Grand potential of free fermions on a two-dimensional net with coordination 3 and 4 at T = 1/2

The infinite net has sites A to E in each cell (r₁,r₂). The bonds are A–B, A–C, A–C(0,−1), B–D, B–D(0,−1), C–E, C–E(0,−1), D–E(−1,0) and their translates, where a bare letter means cell 0. Spinless fermions hop with the one-particle matrix h, whose elements are −1 on every bond, with site energies −1 on A, C, E and 1 on B, D measured from the chemical potential. With Boltzmann's constant 1, bound W = −1/10 − T ln 2 − Ω, where Ω is the grand potential per site.

Bounds are rounded outwards (lower ones down, upper ones up), and the gaps between them come from the printed numbers. The factor by which the site weights grow is rounded up to a multiple of 1/2.

Over h's eigenvalues ε, Ω = ⟨ε⟩/2 − T⟨ln 2cosh(ε/2T)⟩. So W is the mean of g(x) = (1/2) ln cosh(√x) over the spectrum of x = h². As a sum of T ln(1 + x/ν²) over Matsubara frequencies ν, g has derivatives of alternating sign. The absolute entries of h map the site weights (4, 3, 5, 3, 4) to (17, 13, 21, 13, 17), at most 9/2 times as much, so x ≤ 81/4.

Summing the squares in a row of hᵏ gives the diagonal of h²ᵏ.
At A and E, h²: 4×1² = 4; h⁴: 4² + 3×2² + 6×1² = 34; h⁶: 2×10² + 8² + 2×6² + 4×3² + 5×2² + 6×1² = 398.
At B and D, h²: 4×1² = 4; h⁴: 4² + 2×2² + 6×1² = 30; h⁶: 3×8² + 6² + 2×3² + 4×2² + 10×1² = 272; h⁸: 30² + 2×20² + 2×14² + 2×12² + 2×10² + 3×4² + 4×3² + 5×2² + 6×1² = 2690.
At C, h²: 5×1² = 5; h⁴: 5² + 6×2² + 4×1² = 53; h⁶: 13² + 4×10² + 2×6² + 6×2² + 8×1² = 673; h⁸: 53² + 6×30² + 4×12² + 4×8² + 2×4² + 4×3² + 2×2² + 4×1² = 9121.

For k = 0, 1, …, the moments mₖ = ⟨xᵏ⟩ begin 1, 21/5, 181/5, 2013/5, 4993, 328181/5, 4479349/5, 62792541/5. The means of (81/4 − x)xᵏ begin 321/20, 977/20, 6609/20, 63193/20, 709441/20, 1733053/4.

A Gauss, Radau or Lobatto rule replaces the spectrum by a few weighted nodes with the same moments up to order K, fixing none, one or both ends of x's range as nodes. The others are the roots of a polynomial that is orthogonal under the weight which vanishes at those ends. The rule integrates a Hermite interpolant of g, whose remainder has one sign, so rules with a node at 0 give lower bounds and the others upper bounds.
K = 1: Lobatto gives (107/135) g(0) + (28/135) g(81/4), so W ≥ 0.394.
   Gauss gives g(21/5), so W ≤ 0.687.
K = 2: Radau gives (464/905) g(0) + (441/905) g(181/21), so W ≥ 0.547.
   Radau gives 0.9328 g(977/321) + 0.06721 g(81/4) ≈ 0.5044 + 0.1279, so W ≤ 0.633.
K = 3: Lobatto gives 0.4360 g(0) + 0.5355 g(6609/977) + 0.02852 g(81/4) ≈ 0 + 0.512 + 0.054, so W ≥ 0.566.
   Gauss, from the roots of 2x² − 27x + 41, gives 0.7547 g((27 − √401)/4) + 0.2453 g((27 + √401)/4) ≈ 0.263 + 0.336, so W ≤ 0.599.
K = 4: Radau, from the roots of 1189x² − 19989x + 58312, gives 0.2984 g(0) + 0.53337 g(3.7566) + 0.16824 g(13.055) ≈ 0 + 0.3375 + 0.2457, so W ≥ 0.583.
   Radau, from the roots of 29174x² − 345699x + 451517, gives 0.7061 g(1.495) + 0.28357 g(10.355) + 0.01028 g(81/4) ≈ 0.2163 + 0.3582 + 0.0196, so W ≤ 0.595.
K = 5: Lobatto, from the roots of 451517x² − 6887033x + 17383508, gives 0.2607 g(0) + 0.53576 g(3.1921) + 0.19923 g(12.061) + 0.004291 g(81/4) ≈ 0 + 0.3003 + 0.2770 + 0.0082, so W ≥ 0.5855.
   Gauss, from the roots of 2175x³ − 47009x² + 247659x − 214097, gives 0.58852 g(1.0717) + 0.29468 g(6.5779) + 0.116795 g(13.9638) ≈ 0.13561 + 0.27663 + 0.17778, so W ≤ 0.5901.

Gaps are relative to the last row's midpoint, W ≈ 0.588, and some odd K are skipped.
K | W ≥ | W ≤ | gap/W
6 | 0.5874 | 0.5893 | 0.32%
7 | 0.58765 | 0.58833 | 0.12%
8 | 0.58792 | 0.58822 | 0.051%
10 | 0.588016 | 0.588067 | 0.0087%
12 | 0.5880333 | 0.5880428 | 0.0016%
14 | 0.5880363 | 0.5880381 | 0.00031%
16 | 0.58803692 | 0.58803727 | 6.0×10⁻⁵%
These rules and 20 exact moments took 0.2 s. The high-temperature series begins 21/20 − 181/120 + 671/150 − 84881/5040 ≈ −12.83, with growing terms. Over a range of T, K = 8 gives:
T | W ≥ | W ≤
2 | 0.242486 | 0.242487
1 | 0.410985 | 0.410987
1/2 | 0.58792 | 0.58822
1/4 | 0.7172 | 0.7219
1/8 | 0.789 | 0.804

The derivatives of ½√x tanh(√x/2T) and of √x alternate too. At K = 16, the first gives the energy −0.9186118 ≤ ⟨H − μN⟩ ≤ −0.9186075 per site, hence for the entropy s = (⟨H − μN⟩ − Ω)/T, 0.2319974 ≤ s ≤ 0.2320068. The second gives −0.9818 ≤ Ω ≤ −0.9730 at T = 0.